Order of two Bloch levels at Γ in a simple cubic lattice with space group P4₁32

A particle in the infinite continuum has H = −∇² + V, with

V = −3 C₁ + C₂
C₁ = cos x cos y cos z − sin x sin y sin z
C₂ = sin 2x sin y − sin 2x cos z + cyclic

Lengths are in units of a/2π and energies of (2πħ/a)²/2m, for a cube of side a. Reciprocal vectors G = (h, j, l) have integer entries, and |G|² = h² + j² + l².

At Bloch vector k = (0, 0, 0), sector A is even under (x, y, z) → (−y + 3π/2, −x + 3π/2, −z + 3π/2), and odd under (y + π/2, −x + π/2, z + 3π/2). Sector B is odd under (−x + π, −y, z + π) and (z + π/2, −y + π/2, x + 3π/2). Bound their lowest levels, E_A and E_B, and Δ = E_B − E_A. “+ cyclic” adds the two images, under x → y → z → x, of all the terms before it in its sum.

Bounds are rounded outwards (lower ones down, upper ones up), and each term in a sum's upper bound is rounded up. Percentages, and bounds on Δ for this V, come from the printed numbers.

Term by term V ≥ −(3×2 + 1×6) = −12, and subdividing the cell proves V ≥ v = −3.73.

Sector A has symmetrized waves of kinetic energy 1, 2, 2, …, of which eleven are needed.

function | kinetic energy t | mean square
f₁ = sin x − cos y | 1 | 1
f₂ = cos x sin y | 2 | 1/4
f₃ = cos x cos z + sin y sin z | 2 | 1/2
f₄ = sin 2z | 4 | 1/2
f₅ = cos 2x sin y sin z − cos x cos 2y cos z | 6 | 1/4
f₆ = sin 2x cos y cos z + sin x sin 2y sin z | 6 | 1/4
f₇ = sin x cos y sin 2z | 6 | 1/8
f₈ = sin 2x sin 2y | 8 | 1/4
f₉ = cos 2x sin 2z − cos 2y sin 2z | 8 | 1/2
f₁₀ = cos 3x sin y − cos x sin 3y | 10 | 1/2
f₁₁ = cos 3x cos z − sin 3y sin z | 10 | 1/2

C₁f₁ = −(1/2) f₃ + (1/2) f₅ + (1/2) f₆
C₂f₁ = f₂ − (1/2) f₃ + f₄ + f₆ − 2 f₇ − f₈ − (1/2) f₉ − (1/2) f₁₀ + (1/2) f₁₁
Vf₁ = f₂ + f₃ + f₄ − 1.5 f₅ − 0.5 f₆ − 2 f₇ − f₈ − 0.5 f₉ − 0.5 f₁₀ + 0.5 f₁₁

So f₁ has energy θ = 1, and squared couplings (after normalization) w₂ = 1²/4 = 0.25, w₃ = 1²/2 = 0.5, w₄ = 1²/2 = 0.5, w₅ = 1.5²/4 = 0.5625, w₆ = 0.5²/4 = 0.0625, w₇ = 2²/8 = 0.5, w₈ = 1²/4 = 0.25, w₉ = 0.5²/2 = 0.125, w₁₀ = 0.5²/2 = 0.125 and w₁₁ = 0.5²/2 = 0.125. Orthogonal to f₁, H ≥ t + v ≥ 2 − 3.73 = −1.73. By the Schur complement, any E below −1.73 with Σ w/(t + v − E) ≤ θ − E is a lower bound. At E = −2.04 the sum is 0.75/0.31 + 0.5/2.31 + 1.125/4.31 + 0.375/6.31 + 0.25/8.31 ≤ 2.420 + 0.217 + 0.262 + 0.060 + 0.031 = 2.990, and θ − E = 3.04, so E_A ≥ −2.04. Temple's inequality gives nothing from f₁, since −1.73, the bound on the sector's second level, doesn't exceed θ. V averages 0 in f₃, so f₁ + u f₃ has energy (1 + u + u²)/(1 + 0.5 u²), and u = −0.73 gives E_A ≤ 0.64.

Sector B starts at t = 1, 2, 3, …, of which seven are needed.

function | t | mean square
g₁ = cos x + sin z | 1 | 1
g₂ = sin x sin y − cos y cos z | 2 | 1/2
g₃ = cos 2x cos y cos z + sin x sin y cos 2z | 6 | 1/4
g₄ = sin 2x sin y sin z − cos x cos y sin 2z | 6 | 1/4
g₅ = cos 2x sin 2y + sin 2y cos 2z | 8 | 1/2
g₆ = sin 3x sin y + cos y cos 3z | 10 | 1/2
g₇ = sin 3x cos z + sin x cos 3z | 10 | 1/2

C₁g₁ = −(1/2) g₂ + (1/2) g₃ − (1/2) g₄
C₂g₁ = (1/2) g₂ + g₄ − (1/2) g₅ + (1/2) g₆ − (1/2) g₇
Vg₁ = 2 g₂ − 1.5 g₃ + 2.5 g₄ − 0.5 g₅ + 0.5 g₆ − 0.5 g₇

Here θ = 1, and w₂ = 2²/2 = 2, w₃ = 1.5²/4 = 0.5625, w₄ = 2.5²/4 = 1.5625, w₅ = 0.5²/2 = 0.125, w₆ = 0.5²/2 = 0.125 and w₇ = 0.5²/2 = 0.125. E must stay below 2 − 3.73 = −1.73. At E = −2.42 the sum is 2/0.69 + 2.125/4.69 + 0.125/6.69 + 0.25/8.69 ≤ 2.899 + 0.454 + 0.019 + 0.029 = 3.401, and θ − E = 3.42, so E_B ≥ −2.42. Temple fails, as −1.73 ≤ θ. V averages 0 in g₂, so g₁ + u g₂ has energy (1 + 2 u + u²)/(1 + 0.5 u²), and u = −1 gives E_B ≤ 0.00.

So far −3.06 ≤ Δ ≤ 2.04, which leaves the order open. Now let P project on a sector's n functions of least kinetic energy, listed above or not. Ritz's upper bound ignores the rest. Schur's lower bound keeps the couplings to them, but lowers V to −3.73 among them. Aronszajn's lowers W = V + 3.73 ≥ 0 to WP(PWP)⁻¹PW, and also bounds the second level, which Temple's inequality needs.

sector | n | Ritz (upper) | Schur | Aronszajn | Temple | (upper − best lower)/splitting | time
A | 1 | 1.00 | −2.04 | −1.81 | no bound | 824% | 4 ms
A | 3 | 0.51 | −1.06 | −0.81 | no bound | 387% | 4 ms
A | 8 | 0.21 | −0.31 | −0.21 | −2.05 | 123% | 5 ms
A | 20 | −0.018 | −0.053 | −0.050 | −0.291 | 9.4% | 6 ms
A | 44 | −0.0417 | −0.0434 | −0.0433 | −0.0651 | 0.47% | 11 ms
A | 102 | −0.043049 | −0.043063 | −0.043063 | −0.043410 | 0.0041% | 25 ms
A | 227 | −0.04306137 | −0.04306139 | −0.04306142 | −0.04306194 | 5.9×10⁻⁶% | 0.1 s
B | 1 | 1.00 | −2.42 | −1.90 | no bound | 850% | 4 ms
B | 3 | 0.01 | −0.75 | −0.59 | −2.38 | 176% | 4 ms
B | 9 | −0.27 | −0.45 | −0.43 | −0.69 | 47% | 5 ms
B | 20 | −0.370 | −0.389 | −0.388 | −0.444 | 5.3% | 6 ms
B | 44 | −0.3832 | −0.3844 | −0.3844 | −0.3912 | 0.35% | 11 ms
B | 98 | −0.3842067 | −0.3842170 | −0.3842167 | −0.3843292 | 0.0029% | 27 ms
B | 221 | −0.38421594 | −0.38421596 | −0.38421598 | −0.38421611 | 5.9×10⁻⁶% | 0.1 s

Hence −0.34115459 ≤ Δ ≤ −0.34115455, and B is lower. Among all the levels at this k (uncertified), E_A is shared by bands 5 to 7 and E_B is shared by bands 2 to 4.

First-order perturbation theory gives Δ = 0, missing the splitting. Second order gives 1 − 0.75/1 − 0.5/3 − 1.125/5 − 0.375/7 − 0.25/9 ≈ −0.2230 for A, which is provably too low, by about 53% of |Δ|. For B it gives 1 − 2/1 − 2.125/5 − 0.125/7 − 0.25/9 ≈ −1.4706, which is provably too low, by about 318% of |Δ|.

By Hellmann–Feynman, ⟨C⟩ is a level's slope in that term's amplitude. Every term has mean 0 in f₁ and g₁. The means in the converged states are uncertified, and the last column is proved.

term | mean in state A | in state B | Δ without the term
C₁ | 0.45 | 0.48 | [0.551, 0.552]
C₂ | −0.47 | −0.56 | [−0.000001, 0.000001]

Removing C₁ reverses the order.